10 repelling beads joined by 12 springs into two beads bridged by strands of 1, 3, 4 and 4 springs

Classical beads a to j move in three dimensions. Each of the springs ab, ag, bc, cd, cf, cj, de, dg, dh, ef, hi, ij has the energy r²/2, and each of the 45 pairs of beads adds 1/r, r being their distance. Springs can cross. Enclose the lowest energy E₀.

Bounds are rounded outwards (lower ones down, upper ones up), the best c down, and energies in other dimensions up. Gaps come from the printed bounds.

For any w > 0, 1/r ≥ m(w) − wr²/2 with m = (3/2)w^(1/3), and equality at w = 1/r³. Giving each pair a weight w leaves Σ m(w) plus a quadratic form in the positions, with the matrix Ω = L − L(w), where L is the springs' graph Laplacian and L(w) that of the weights. So Ω ⪰ 0 proves E₀ ≥ Σ m(w).

Equal weights. The degrees are 2, 2, 4, 4, 2, 2, 2, 2, 2, 2, and det(λ − L) = λ(λ − 2)(λ² − 4λ + 2)(λ³ − 8λ² + 18λ − 10)(λ³ − 10λ² + 28λ − 22). Its lowest nonzero root, 0.58579, must cover the eigenvalue 10w of L(w), so w = 0.05857 (rounded down) and E₀ ≥ 26.21.

Paths. There are 12, 18, 14, 1 pairs at graph distances D = 1, 2, 3, 4. Try w = c/D³. By Cauchy–Schwarz a pair's r² is at most D times the sum of r² along a shortest path, so it loads each spring there by c/D², shared equally among such paths. The loads, divided by c, are
cd: 1 + 5/4 + 4/9 = 2.6944
bc cj dg dh: 1 + 4/4 + 5/9 + (1/2)/16 = 2.5868
cf de: 1 + 3/4 + 4/9 = 2.1944
ab ag hi ij: 1 + 2/4 + 2/9 + (1/2)/16 = 1.7535
ef: 1 + 1/4 + 2/9 = 1.4722
Loads up to 1 keep Ω ⪰ 0, so c ≈ 0.3711. The unrounded c gives m ≈ 1.0780, 0.5390, 0.3593, 0.2695 and E₀ ≥ 27.93. Testing Ω directly allows c = 0.496, for 30.77.

Free weights. E is convex in the Gram matrix of the beads, so its minimum in 9 dimensions is easy to find, and its unrounded distances give the best w, here rounded down.
pairs | D | r | w | m
ab ag hi ij | 1 | 1.230 | 0.536 | 1.2185
bc cj dg dh | 1 | 1.479 | 0.309 | 1.0141
cd | 1 | 1.395 | 0.368 | 1.0749
cf de | 1 | 1.363 | 0.395 | 1.1006
ef | 1 | 1.149 | 0.659 | 1.3053
ac ad ci di | 2 | 2.354 | 0.0766 | 0.6370
bd cg ch dj | 2 | 2.195 | 0.0944 | 0.6830
bf eg eh fj | 2 | 2.415 | 0.0709 | 0.6208
bg hj | 2 | 1.887 | 0.148 | 0.7934
bj gh | 2 | 2.624 | 0.0553 | 0.5715
ce df | 2 | 1.860 | 0.155 | 0.8058
ae af ei fi | 3 | 3.143 | 0.0321 | 0.4767
ah aj bi gi | 3 | 3.484 | 0.0236 | 0.4303
be ej fg fh | 3 | 2.829 | 0.0441 | 0.5300
bh gj | 3 | 3.232 | 0.0296 | 0.4640
ai | 4 | 4.048 | 0.015 | 0.3699
Ω has the diagonal 0.648, 0.689, 2.122, 2.122, 0.497, 0.497, 0.689, 0.689, 0.648, 0.689, and exact elimination finds only the positive pivots 0.648, 0.357, 0.979, 1.91, 0.259, 0.02, 0.006, 0.008, 0.008. So E₀ ≥ 32.662. Weights of 14 digits (<0.01 s) give 32.678405, and with the best of 150 descents in 3D,
32.678405 ≤ E₀ ≤ 32.678406.

Relative to the upper bound, the gap is 20% with equal weights, 15% with paths, 5.8% with the best c and under 0.0001% with free weights. The relaxed optimum spans 3 dimensions (numerically), with Σx² = 15.1, 6.90, 5.19 along its principal axes. The best energies found in 1D (44.7918) and in 2D (33.9080) obey the same bound.